A sum of squares for a Heisenberg magnet on a graph of six sites and 13 bonds

Site i has spin sᵢ and spin vector Sᵢ (ħ = 1). Enclose the lowest eigenvalue E₀ of
  (a) H = S₁·S₂ + S₁·S₃ + 2S₁·S₄ + 2S₁·S₅ + 2S₂·S₄ + 2S₂·S₅ + S₂·S₆ + 2S₃·S₄ + 2S₃·S₅ + S₃·S₆ + S₄·S₅ + 2S₄·S₆ + 2S₅·S₆, with all spins 1/2
  (b) H = −S₁·S₂ − S₁·S₃ − S₁·S₄ − S₁·S₅ − S₂·S₄ − S₂·S₅ − S₂·S₆ − S₃·S₄ − S₃·S₅ − S₃·S₆ + 3S₄·S₅ − S₄·S₆ − S₅·S₆, with all spins 1/2
  (c) H = S₁·S₂ + 2S₁·S₃ + 2S₁·S₄ + S₁·S₅ + S₂·S₄ + 2S₂·S₅ + 2S₂·S₆ + S₃·S₄ + 2S₃·S₅ + S₃·S₆ + 2S₄·S₅ + 2S₄·S₆ + S₅·S₆, with all spins 1/2

Bounds are rounded outwards (lower ones down, upper ones up). Percentages come from the rounded numbers as printed.

(a) The aim is to write the energy as a constant plus squares A†A, whose means cannot be negative. Write [i j] for 4Sᵢ·Sⱼ. For spins ½, [i j]² = 3 − 2[i j] and [i j][j k] + [j k][i j] = 2[i k]. H is unchanged by the site permutations (1 2 6 3), (1 6) and (4 5). Average the ground state over the group that these generate, and write ≃ between operators that then have equal means. Let K = 4H ≃ 4[1 2] + 16[1 4] + [4 5], and take
  A₁ = 3 + [1 5] + [2 5] + [3 5] + 2[4 5] + [5 6]
    A₁² = 33 + 4[1 5] + 4[2 5] + 4[3 5] + 4[4 5] + 4[5 6] + 2[1 2] + 2[1 3] + 4[1 4] + 2[1 6] + 2[2 3] + 4[2 4] + 2[2 6] + 4[3 4] + 2[3 6] + 4[4 6] ≃ 33 + 32[1 4] + 4[4 5] + 8[1 2] + 4[1 6]
Let W = A₁², and compare it with the energy term by term:
operator | coefficient in W | in 2K
[1 2] | 8 | 8
[1 4] | 32 | 32
[4 5] | 4 | 2
[1 6] | 4 | 0
1 | 33 | 0
So 2K ≃ W − 33 − 2[4 5] − 4[1 6]. As ⟨W⟩ ≥ 0 and each bracket is −3 or 1, 4E₀ ≥ (−33 − 2 − 4)/2 = −39/2 = −19.5.

For an upper bound, take the state with
  S₁ + S₂ + S₃ + S₆ (spin 2) and S₄ + S₅ (spin 1) coupled to spin 1 up, with scalar product −3 and ⟨S₁ᶻ⟩ = ⟨S₂ᶻ⟩ = ⟨S₃ᶻ⟩ = ⟨S₆ᶻ⟩ = 3/8, ⟨S₄ᶻ⟩ = ⟨S₅ᶻ⟩ = −1/4
In a group of sites at its largest spin p, Sᵢ acts as sᵢ/p times the group's spin, and an inner bond gives sᵢsⱼ. The moments follow from a rule: if spins p and q are coupled to total spin S with Sᶻ = S, the first has the mean z component [S(S+1) + p(p+1) − q(q+1)]/(2S + 2). This gives ⟨H⟩ = 1/4 + 1/4 + 2·(−3/8) + 2·(−3/8) + 2·(−3/8) + 2·(−3/8) + 1/4 + 2·(−3/8) + 2·(−3/8) + 1/4 + 1/4 + 2·(−3/8) + 2·(−3/8) = −19/4 = −4.75.

Hence −4.875 ≤ E₀ ≤ −4.75, a gap of 2.6% of the trial energy's depth below the spectrum's mean (at 0). Numerically (uncertified) E₀ ≈ −4.7500, so the lower bound has all of the slack.

(b) Average as before. Let K = 4H ≃ −4[1 2] − 8[1 4] + 3[4 5], and take
  A₁ = 3 + [4 5] − 2[4 6] − 2[5 6]
    A₁² = 36 + 12[4 5] − 24[4 6] − 24[5 6] ≃ 36 + 12[4 5] − 48[1 4]
Let W = A₁²:
operator | in W | in 6K
[1 2] | 0 | −24
[1 4] | −48 | −48
[4 5] | 12 | 18
1 | 36 | 0
So 6K ≃ W − 36 − 24[1 2] + 6[4 5]. Thus 4E₀ ≥ (−36 − 24 − 18)/6 = −13.

For an upper bound, take the state with
  the singlet S₄·S₅ = −3/4
  S₁ᶻ = S₂ᶻ = S₃ᶻ = S₆ᶻ = 1/2
A bond between separate factors of the state gives ⟨Sᵢᶻ⟩⟨Sⱼᶻ⟩. This gives ⟨H⟩ = −(1/2)·(1/2) − (1/2)·(1/2) − (1/2)·(1/2) − (1/2)·(1/2) + 3·(−3/4) = −13/4 = −3.25. The bounds meet, so E₀ = −13/4 = −3.25.

(c) H is unchanged by the site permutations (1 6)(2 3) and (1 2)(3 6)(4 5). Average the ground state over the group that these generate, and write ≃ between operators that then have equal means. Let K = 4H ≃ 2[1 2] + 4[1 3] + 8[1 4] + 4[1 5] + 2[4 5], and take
  A₁ = 7 + 2[2 5] + 2[2 6]
    A₁² = 73 + 20[2 5] + 20[2 6] + 8[5 6] ≃ 73 + 20[1 4] + 20[1 3] + 8[1 5]
  A₂ = 3 + [2 5] + [3 5] + [4 5] + 2[5 6]
    A₂² = 30 + 4[2 5] + 4[3 5] + 4[4 5] + 4[5 6] + 2[2 3] + 2[2 4] + 4[2 6] + 2[3 4] + 4[3 6] + 4[4 6] ≃ 30 + 12[1 4] + 4[4 5] + 8[1 5] + 2[1 6] + 4[1 3] + 4[1 2]
Let W = A₁² + 5A₂²:
operator | in W | in 10K
[1 2] | 5·4 = 20 | 20
[1 3] | 20 + 5·4 = 40 | 40
[1 4] | 20 + 5·12 = 80 | 80
[1 5] | 8 + 5·8 = 48 | 40
[4 5] | 5·4 = 20 | 20
[1 6] | 5·2 = 10 | 0
1 | 73 + 5·30 = 223 | 0
So 10K ≃ W − 223 − 8[1 5] − 10[1 6]. Thus 4E₀ ≥ (−223 − 8 − 10)/10 = −241/10 = −24.1.

For an upper bound, take 2a + 2b + c, where a = (1,3)(2,5)(4,6), b = (1,4)(2,6)(3,5), c = (1,2)(3,6)(4,5) are products of singlets (↑↓ − ↓↑)/√2. Between two of them, Sᵢ·Sⱼ is −3/4 or 3/4 times the overlap if their bonds link i to j in an odd or even number of steps, and otherwise 0. So
  ⟨a|H|a⟩ = (3/4)(−2 − 2 − 2) = −9/2
  ⟨a|b⟩ = 1/4, ⟨a|H|b⟩ = (3/16)(−1 − 2 − 2 + 1 + 1 − 2 − 2 + 1 − 2 − 1 − 2 − 2 + 1) = −9/4
  ⟨a|c⟩ = 1/4, ⟨a|H|c⟩ = (3/16)(−1 − 2 − 2 + 1 + 1 − 2 − 2 + 1 − 2 − 1 − 2 − 2 + 1) = −9/4
  ⟨b|H|b⟩ = (3/4)(−2 − 2 − 2) = −9/2
  ⟨b|c⟩ = 1/4, ⟨b|H|c⟩ = (3/16)(−1 − 2 − 2 + 1 + 1 − 2 − 2 + 1 − 2 − 1 − 2 − 2 + 1) = −9/4
  ⟨c|H|c⟩ = (3/4)(−1 − 1 − 2) = −3
and ⟨H⟩ = [4·(−9/2) + 8·(−9/4) + 4·(−9/4) + 4·(−9/2) + 4·(−9/4) − 3]/[4 + 8·(1/4) + 4·(1/4) + 4 + 4·(1/4) + 1] = −75/13 ≤ −5.7692.

Hence −6.025 ≤ E₀ ≤ −5.7692, a gap of 4.4% of the trial energy's depth below the spectrum's mean (at 0). Numerically E₀ ≈ −5.7913, so the lower bound has 91% of the slack.